Casimir inequalities for the spin-½ Heisenberg chain of linear tetramers

Each cell n ∈ ℤ has spins aₙ, bₙ, cₙ and dₙ of length ½ (ħ = 1), and

H = Σₙ [4 (aₙ·bₙ + cₙ·dₙ) + 2 bₙ·cₙ + dₙ·aₙ₊₁].

Bound the ground-state energy per cell, e, in exact rationals by adding angular momenta.

Bounds and percentage ranges are rounded outwards (lower ends down, upper ends up). The gap and percentages come from the printed bounds.

Averaged over n, let x = ⟨aₙ·bₙ + cₙ·dₙ⟩/2, y = ⟨bₙ·cₙ⟩ and z = ⟨dₙ·aₙ₊₁⟩, so that e = 8x + 2y + z. A block here is two groups of spins, with one coupling inside each and one between them. The pairs in a group of total length A add up to [A(A + 1) − Σs(s + 1)]/2, and groups of lengths A ≥ B have a scalar product in [−B(A + 1), AB]. A block's lowest level, averaged over its images under the lattice's symmetries, is a linear inequality on the means, and a linear program combines these.

Single bonds give x ≥ −3/4, y ≥ −3/4 and z ≥ −3/4, so e ≥ −6 − 3/2 − 3/4 = −33/4 = −8.25.

Blocks of three spins:
- b₁·(a₁ + c₁) ≥ −½×(1 + 1), so x + y ≥ −1 (the last optimum had −3/2).
- d₁·(c₁ + a₂) ≥ −½×(1 + 1), so x + z ≥ −1 (was −3/2).
Then e = 5x + 2(x + y) + (x + z) ≥ −15/4 − 2 − 1 = −27/4 = −6.75. An optimal point is x = −3/4, y = −1/4, z = −1/4. Such blocks of four, five or six gain nothing in x, y and z alone.

All two-group blocks of up to six among seven consecutive spins (ordered a₁, b₁, c₁, d₁, a₂, …), with 15 unknowns, stay at −27/4.

From above, take products of blocks in which two groups at full length are coupled to their least total spin. The projection theorem gives the moments, and a bond between blocks has their product. Periods of 1 and 2 cells were searched.
- Single spins, repeated every cell: point a₁, c₁ up and b₁, d₁ down. Then x = −1/4, y = −1/4 and z = −1/4, so e ≤ −11/4 = −2.75.
- Pairs, repeated every cell: couple a₁ with b₁ to a singlet, so that ⟨a₁·b₁⟩ = −3/4; likewise c₁ with d₁. Then x = −3/4, y = 0 and z = 0, so e ≤ −6.
- Up to five spins: nothing lower was found.

Numerically, locally translation-invariant density matrices on 11 spins certify e ≥ −6.13145 (0.8 s for the best cluster tried), and a matrix-product state of bond dimension 16 certifies e ≤ −6.13140 (0.5 s). The gap between the rational bounds −27/4 and −6 is 0.750, about 12% of |e| ≈ 6.13140. By the numerical bounds, the rational lower bound's own error is 82 to 83% of that gap.

The matrix-product state has x = −0.7317, y = −0.1124 and z = −0.0533 (uncertified). Its excess over −27/4 is the sum of each inequality's slack times its multiplier:

inequality | slack | multiplier | product
x ≥ −3/4 | 0.0183 | 5 | 0.0915
x + y ≥ −1 | 0.1559 | 2 | 0.3118
x + z ≥ −1 | 0.2150 | 1 | 0.2150

These products, from the rounded means, add up to 0.6183.

With coupling J on the z bonds, e = 8x + 2y + Jz. The inequalities above give:

J | optimal x, y, z | e ≥
0 to 6 | −3/4, −1/4, −1/4 | −13/2 − (1/4)J
6 to 16 | −1/4, −3/4, −3/4 | −7/2 − (3/4)J